Three-photon Rabi model with a Kerr term: can a converged truncation be trusted?

A doublet (σz = ±1, σ₊ = σ₋† = |↑⟩⟨↓|) couples to an untruncated oscillator a. In units of a's quantum,
H = a†a + 1.5σz + 0.008a†²a² + 0.1(a³ + a†³)(σ₊ + σ₋).
Among the states that H connects to |1,↓⟩ (one quantum), the lowest level seems to settle when a few are kept. Is that plateau the sector's ground energy?

Bounds are rounded outwards (lower ones down, upper ones up). Gaps and percentages come from the printed numbers.

a³σ₊ annihilates |1,↓⟩, and a†³σ₊ and a†³σ₋ alternately generate |1,↓⟩, |4,↑⟩, |7,↓⟩, |10,↑⟩, |13,↓⟩, …. In this chain d(n) = ⟨n|H|n⟩ and β(n) = ⟨n−1|H|n⟩², counting sites from 0.
|6j+1,↓⟩: d(2j) = (6j+1) − 1.5 + 0.008(6j+1)(6j) = 0.288j² + 6.048j − 0.5, β(2j) = 0.01(6j+1)(6j)(6j−1).
|6j+4,↑⟩: d(2j+1) = (6j+4) + 1.5 + 0.008(6j+4)(6j+3) = 0.288j² + 6.336j + 5.596, β(2j+1) = 0.01(6j+4)(6j+3)(6j+2).
Thus d = −0.5, 5.596, 5.836, 12.22, 12.748, 19.42, 20.236, 27.196, … and β = 0, 0.24, 2.1, 7.2, 17.16, 33.6, 58.14, 92.4, ….

Cut after sites 1, 2, 3, 4, 6 and 8, the chain gives the upper bounds −0.53911904, −0.54132209, −0.54154900, −0.54157750, −0.54158317 and −0.54158345.

Further along, a flat wave of alternating sign has about this energy:
n | (d(n) + d(n+1))/2 | β(n+1) | β(n+2) | mean d minus both √β
2 | 9.028 | 7.2 | 17.16 | 2.20
4 | 16.084 | 33.6 | 58.14 | 2.66
10 | 40.708 | 359.04 | 466.2 | 0.168
20 | 93.268 | 2499.84 | 2874.3 | −10.3
40 | 241.588 | 18607.44 | 20002.5 | −36.3
100 | 1032.148 | 278178.24 | 286523.1 | −30.6
200 | 3501.748 | 2192556.24 | 2225444.1 | 529
400 | 12760.948 | 17409912.24 | 17540486.1 | 4400

For any weight q > 0, a link can lower the energy by at most qψ(n)² + (β/q)ψ(n−1)², by a completed square. So H ≥ diag R, with R(n) = d(n) − q(n) − β(n+1)/q(n+1) and q(0) = 0. The weights q(2j) = 0.00625(6j+1)(6j) and q(2j+1) = 0.00625(6j+4)(6j+3) give
R(2j) = 0.288j² + 6.048j − 0.5 − 0.00625(6j+1)(6j) − 1.6(6j+2) = 0.063j² − 3.5895j − 3.7,
R(2j+1) = 0.288j² + 6.336j + 5.596 − 0.00625(6j+4)(6j+3) − 1.6(6j+5) = 0.063j² − 3.5265j − 2.479.
So the lowest energy is E ≥ R(56) = −54.814.

Now keep up to 106 sites exact. Positive Schur pivots on those sites prove each lower bound. With S = d(0) − E ≈ 46.4:
last site kept | lower (pivots) | upper (chain cut there) | gap/S | time
13 | −54.9 (tail) | −0.5 | 1.2 | 5 ms
25 | −54.9 (tail) | −3.3 | 1.1 | 8 ms
42 | −54.9 (tail) | −21.1 | 0.73 | 8 ms
62 | −54.1 (tail) | −38.6 | 0.33 | 10 ms
83 | −47.82 | −46.34 | 0.032 | 20 ms
105 | −46.93196 | −46.93150 | 9.9e-6 | 20 ms
(tail): set by the least R further out.

So the plateau is misleading: E lies at least 46.38 below −0.54158345. The last trial state peaks on site 68, |205,↓⟩, with ⟨a†a⟩ ≈ 207 and ⟨σz⟩ ≈ −0.003, where the chain cut after site 8 has ⟨a†a⟩ ≈ 1.02 and ⟨σz⟩ ≈ −0.986 (uncertified). The first bound is short by 17% of S.